Which excitation classes a density-matrix bound needs: oxygen difluoride (OF₂), (14e, 9o)

The model geometry is C2v, with these bond lengths in Å: each O–F 1.38. Angle: F1–O–F2 104°. H is the Coulomb Hamiltonian of 14 electrons in the 9 natural orbitals of a ¹A₁ CASSCF/cc-pVDZ solution, with 6 inner orbitals (4 a₁, 2 b₂) kept full. This finite model is defined by its integrals in double precision, and its lower bounds say nothing about the continuum.

Orbitals (C2v labels; main atomic weights):
1 (b₁): π(O–F); F 2p 76%, O 2p 24%
2 (a₂): nonbonding π; F 2p 100%
3 (b₁): π*(O–F); O 2p 76%, F 2p 24%
4 (b₂): nonbonding; F 2p 98%
5 (a₁): nonbonding; F 2p 54%, O 2s 42%
6 (b₂): σ(O–F); F 2p 62%, O 2p 37%
7 (a₁): σ(O–F); F 2p 49%, O 2p 49%
8 (a₁): σ*(O–F); F 2p 44%, O 2p 42%
9 (b₂): σ*(O–F); O 2p 56%, F 2p 37%

The determinant Φ with occupations |222222200⟩ lies at −273.4631 hartree. E is H's lowest singlet eigenvalue, in millihartree (mEh) from there, and −E will be called the correlation energy. If operators are sorted by whether each index is filled or empty in Φ, which classes tighten the lower bound?

Energy bounds are rounded outwards (lower ones down, upper ones up). The gaps and percentages that follow come from the printed numbers.

⟨H⟩ is linear in the one- and two-electron density matrices (the moments), so its minimum under conditions that every state obeys is a lower bound, here certified in interval arithmetic. The minimizing moments are called the optimum. With annihilators a, occupations n = a†a and their total N, ⟨B†B⟩ ≥ 0 for any linear combination B of monomials aa (D), a†a† (Q) or a†a (G). For aaa (T1) or a†aa (T2), the three-electron terms cancel in ⟨B†B + BB†⟩ ≥ 0. The moments are spin-invariant, and obey the sum rules ⟨X(N − 14)⟩ = ⟨XS_z⟩ = 0 for X = 1 or a†a.

Full CI (151 ¹A₁ functions) gives a state Ψ with the leading weights |222222200⟩ 0.915, |222221111⟩ 0.034, |222222020⟩ 0.015, |222220202⟩ 0.012, |222220220⟩ 0.0073, |222222002⟩ 0.0051 and occupations 2.000, 1.999, 1.996, 1.996, 1.994, 1.922, 1.918, 0.093, 0.082. Ψ proves E ≤ −124.633 and is numerically exact, so a lower bound's gap to that is its own slack. DQG gives E ≥ −129.43 in 0.2 s, a gap of 4.797 mEh, or 3.8% of the correlation energy.

Write o for an annihilator on the filled orbitals 1, 2, 3, 4, 5, 6 and 7, and v for one on the empty 8 and 9. The column Φ has ⟨B†B⟩, or ⟨B†B + BB†⟩, in Φ for a monomial B on distinct spin orbitals. Moments are uncertified. Barring one class of monomials from the B of DQG gives:
class | monomials | Φ | E ≥ without it | factor on the gap
oo (D) | C(14,2) = 91 | 1 | −130.40 | ×1.20
ov (D) | 14×4 = 56 | 0 | −129.55 | ×1.03
vv (D) | C(4,2) = 6 | 0 | −130.40 | ×1.20
o†o† (Q) | C(14,2) = 91 | 0 | −153.3 | ×5.98
o†v† (Q) | 14×4 = 56 | 0 | −136.20 | ×2.41
v†v† (Q) | C(4,2) = 6 | 1 | −143.61 | ×3.96
o†o (G) | 14×14 = 196 | 0 | −151.0 | ×5.50
o†v (G) | 14×4 = 56 | 0 | −262.2 | ×28.7
v†o (G) | 4×14 = 56 | 1 | −251.3 | ×26.4
v†v (G) | 4×4 = 16 | 0 | −155.8 | ×6.50

Without oo, the optimum violates D, for example on orbitals 6, 7 [σ(O–F)] and 8 [σ*(O–F)]. Take B₁ = a₆↓a₆↑, B₂ = a₇↓a₇↑ and B₃ = a₈↓a₈↑.
rounded mean of | Ψ | optimum
B₁†B₁ = n₆↑n₆↓ | 0.9425 | 0.9466
B₂†B₂ = n₇↑n₇↓ | 0.9400 | 0.9425
B₃†B₃ = n₈↑n₈↓ | 0.0274 | 0.0273
B₁†B₂ = a†₆↑a†₆↓a₇↓a₇↑ | 0.0184 | 0.0222
B₁†B₃ = a†₆↑a†₆↓a₈↓a₈↑ | −0.0844 | −0.0850
B₂†B₃ = a†₇↑a†₇↓a₈↓a₈↑ | −0.1219 | −0.1460
For B = B₁ + 2B₂ + 11B₃, the last column gives ⟨B†B⟩ = 0.9466 + 4×0.9425 + 121×0.0273 + 4×0.0222 − 22×0.0850 − 44×0.1460 = −0.1853, against 0.8711 in Ψ.

Without o†o†, the optimum violates Q, for example on orbitals 7 [σ(O–F)] and 8 [σ*(O–F)]. Take B₁ = a†₈↑a†₈↓ and B₂ = a†₇↑a†₇↓.
rounded mean of | Ψ | optimum
B₁†B₁ = (1−n₈↑)(1−n₈↓) = 1 − n₈↑ − n₈↓ + n₈↑n₈↓ | 0.935 | 0.904
B₂†B₂ = (1−n₇↑)(1−n₇↓) = 1 − n₇↑ − n₇↓ + n₇↑n₇↓ | 0.022 | 0.002
B₁†B₂ = a₈↓a₈↑a†₇↑a†₇↓ = a†₇↑a†₇↓a₈↓a₈↑ | −0.122 | −0.149
In the last column the cross term's size exceeds the Cauchy–Schwarz limit √(0.904×0.002) = 0.043. For B = B₁ + 4B₂, ⟨B†B⟩ = 0.904 + 16×0.002 − 8×0.149 = −0.256, against 0.311 in Ψ.

Without o†v, the optimum violates G, for example on orbitals 6, 7 [σ(O–F)] and 8, 9 [σ*(O–F)]. Take B₁ = a†₈↓a₇↓, B₂ = a†₇↑a₈↑ and B₃ = a†₆↑a₉↑.
rounded mean of | Ψ | optimum
B₁†B₁ = n₇↓(1−n₈↓) = n₇↓ − n₇↓n₈↓ | 0.940 | 0.869
B₂†B₂ = (1−n₇↑)n₈↑ = n₈↑ − n₇↑n₈↑ | 0.027 | 0.072
B₃†B₃ = (1−n₆↑)n₉↑ = n₉↑ − n₆↑n₉↑ | 0.024 | 0.052
B₁†B₂ = a†₇↓a₈↓a†₇↑a₈↑ = a†₇↑a†₇↓a₈↓a₈↑ | −0.122 | −0.226
B₁†B₃ = a†₇↓a₈↓a†₆↑a₉↑ = −a†₆↑a†₇↓a₉↑a₈↓ | 0.097 | 0.215
B₂†B₃ = a†₈↑a₇↑a†₆↑a₉↑ = −a†₆↑a†₈↑a₉↑a₇↑ | −0.023 | −0.001
For B = B₁ + 2B₂ − 2B₃, the last column gives ⟨B†B⟩ = 0.869 + 4×0.072 + 4×0.052 − 4×0.226 − 4×0.215 + 8×0.001 = −0.391, against 0.452 in Ψ.

Now add one three-index class to DQG. An eigenvalue is the least value of a condition's mean square over B with coefficients of norm 1, here at the DQG optimum (– if above −10⁻⁵).
class | monomials | Φ | eigenvalue | E ≥ | gap closed
ooo (T1) | C(14,3) = 364 | 1 | – | −129.43 | 0%
oov (T1) | C(14,2)×4 = 364 | 0 | −0.00052 | −129.42 | 0.2%
ovv (T1) | 14×C(4,2) = 84 | 0 | −0.00034 | −129.43 | 0%
vvv (T1) | C(4,3) = 4 | 1 | – | −129.43 | 0%
o†oo (T2) | 14×C(14,2) = 1274 | 0 | −0.00064 | −129.28 | 3.1%
o†ov (T2) | 14×14×4 = 784 | 0 | −0.0038 | −128.26 | 24%
o†vv (T2) | 14×C(4,2) = 84 | 1 | – | −129.43 | 0%
v†oo (T2) | 4×C(14,2) = 364 | 1 | – | −129.43 | 0%
v†ov (T2) | 4×14×4 = 224 | 0 | −0.0020 | −129.35 | 1.7%
v†vv (T2) | 4×C(4,2) = 24 | 0 | – | −129.43 | 0%

Within o†ov, the DQG optimum violates T2, for example on orbitals 6, 7 [σ(O–F)] and 8, 9 [σ*(O–F)]. Take B₁ = a†₆↓a₉↑a₇↑, B₂ = a†₆↓a₈↑a₆↑ and B₃ = a†₇↓a₉↑a₆↑ (braces are anticommutators).
rounded mean of | Ψ | DQG
{B₁†, B₁} = (1−n₆↓)n₇↑n₉↑ + n₆↓(1−n₇↑)(1−n₉↑) = n₆↓ − n₆↓n₇↑ − n₆↓n₉↑ + n₇↑n₉↑ | 0.0278 | 0.0364
{B₂†, B₂} = n₆↑(1−n₆↓)n₈↑ + (1−n₆↑)n₆↓(1−n₈↑) | 0.0197 | 0.0178
{B₃†, B₃} = n₆↑(1−n₇↓)n₉↑ + (1−n₆↑)n₇↓(1−n₉↑) | 0.0138 | 0.0077
{B₁†, B₂} = [(1−n₆↓) + n₆↓]a†₇↑a†₉↑a₈↑a₆↑ = a†₇↑a†₉↑a₈↑a₆↑ | 0.0228 | 0.0259
{B₁†, B₃} = −[n₉↑ + (1−n₉↑)]a†₇↑a†₇↓a₆↓a₆↑ = −a†₇↑a†₇↓a₆↓a₆↑ | −0.0184 | −0.0173
{B₂†, B₃} = −[n₆↑ + (1−n₆↑)]a†₇↓a†₈↑a₉↑a₆↓ = −a†₇↓a†₈↑a₉↑a₆↓ | −0.0148 | −0.0101
For B = B₁ − B₂ + B₃, the last column gives ⟨B†B + BB†⟩ = 0.0364 + 0.0178 + 0.0077 − 2×0.0259 − 2×0.0173 + 2×0.0101 = −0.0043, against 0.0085 in Ψ. Alone, this 3×3 block gives E ≥ −129.26, closing 3.5% of the gap.

Two classes in the same B also bring their cross terms. The best six of the 21 pairs within T1 or T2:
pair | their separate shares | E ≥ | gap closed
o†oo with o†ov | 3.1% and 24% | −127.68 | 36%
o†ov with v†oo | 24% and 0% | −127.69 | 36%
o†ov with v†ov | 24% and 1.7% | −127.82 | 34%
o†ov with v†vv | 24% and 0% | −128.23 | 25%
o†ov with o†vv | 24% and 0% | −128.25 | 25%
o†oo with v†ov | 3.1% and 1.7% | −128.26 | 24%

Across o†oo and o†ov, the DQG optimum violates T2, for example on orbitals 5 [nonbonding], 6, 7 [σ(O–F)] and 8, 9 [σ*(O–F)]. Take B₁ = a†₅↓a₉↑a₆↑, B₂ = a†₅↓a₈↑a₅↑ and B₃ = a†₅↓a₇↑a₅↑.
rounded mean of | Ψ | DQG
{B₁†, B₁} = (1−n₅↓)n₆↑n₉↑ + n₅↓(1−n₆↑)(1−n₉↑) = n₅↓ − n₅↓n₆↑ − n₅↓n₉↑ + n₆↑n₉↑ | 0.01681 | 0.01460
{B₂†, B₂} = n₅↑(1−n₅↓)n₈↑ + (1−n₅↑)n₅↓(1−n₈↑) | 0.00116 | 0.00101
{B₃†, B₃} = n₅↑(1−n₅↓)n₇↑ + (1−n₅↑)n₅↓(1−n₇↑) | 0.00067 | 0.00024
{B₁†, B₂} = [(1−n₅↓) + n₅↓]a†₆↑a†₉↑a₈↑a₅↑ = a†₆↑a†₉↑a₈↑a₅↑ | −0.00313 | −0.00351
{B₁†, B₃} = [(1−n₅↓) + n₅↓]a†₆↑a†₉↑a₇↑a₅↑ = a†₆↑a†₉↑a₇↑a₅↑ | −0.00099 | −0.00127
{B₂†, B₃} = [n₅↑(1−n₅↓) − (1−n₅↑)n₅↓]a†₈↑a₇↑ = (n₅↑ − n₅↓)a†₈↑a₇↑ | 0.00014 | 0.00003
For B = B₁ + 3B₂ + 3B₃, the last column gives ⟨B†B + BB†⟩ = 0.01460 + 9×0.00101 + 9×0.00024 − 6×0.00351 − 6×0.00127 + 18×0.00003 = −0.00229, against 0.01108 in Ψ. Alone, this 3×3 block gains next to nothing.

Across o†ov and v†oo, the DQG optimum violates T2, for example on orbitals 5 [nonbonding], 6, 7 [σ(O–F)] and 8, 9 [σ*(O–F)]. Take B₁ = a†₉↓a₇↑a₅↑, B₂ = a†₇↓a₈↑a₆↑ and B₃ = a†₇↓a₉↑a₇↑, with {B₁†, B₂} = 0.
rounded mean of | Ψ | DQG
{B₁†, B₁} = n₅↑n₇↑(1−n₉↓) + (1−n₅↑)(1−n₇↑)n₉↓ = n₉↓ + n₅↑n₇↑ − n₅↑n₉↓ − n₇↑n₉↓ | 0.93419 | 0.92678
{B₂†, B₂} = n₆↑(1−n₇↓)n₈↑ + (1−n₆↑)n₇↓(1−n₈↑) | 0.02773 | 0.03592
{B₃†, B₃} = n₇↑(1−n₇↓)n₉↑ + (1−n₇↑)n₇↓(1−n₉↑) | 0.02016 | 0.01850
{B₁†, B₃} = [n₇↑ + (1−n₇↑)]a†₅↑a†₇↓a₉↓a₉↑ = a†₅↑a†₇↓a₉↓a₉↑ | 0.02287 | 0.02678
{B₂†, B₃} = [(1−n₇↓) + n₇↓]a†₆↑a†₈↑a₉↑a₇↑ = a†₆↑a†₈↑a₉↑a₇↑ | 0.02279 | 0.02587
For B = B₁ + 15B₂ − 21B₃, the last column gives ⟨B†B + BB†⟩ = 0.92678 + 225×0.03592 + 441×0.01850 − 42×0.02678 − 630×0.02587 = −0.25558, against 0.74576 in Ψ. Alone, this 3×3 block gives E ≥ −129.40, closing 0.6% of the gap.

From the best pair, classes are added according to the eigenvalue that they expose at the last optimum.
added | eigenvalue | spin-adapted operators | E ≥ | gap over −E | DQG gap closed | seconds
o†oo, o†ov | −0.0040 | 784 | −127.68 | 2.4% | 36% | 2.3
v†ov | −0.0015 | 868 | −127.04 | 1.9% | 50% | 2.3
o†vv | −0.0016 | 903 | −126.010 | 1.1% | 71% | 2.4
v†oo | −0.00068 | 1043 | −125.107 | 0.38% | 90% | 3.3
v†vv | −0.00023 | 1053 | −124.872 | 0.19% | 95% | 3.3
ooo, oov, ovv, vvv | not calculated | 1377 | −124.872 | 0.19% | 95% | 3.5

With 57% of the operators, o†oo and o†ov bring 38% of what all of T1 and T2 bring.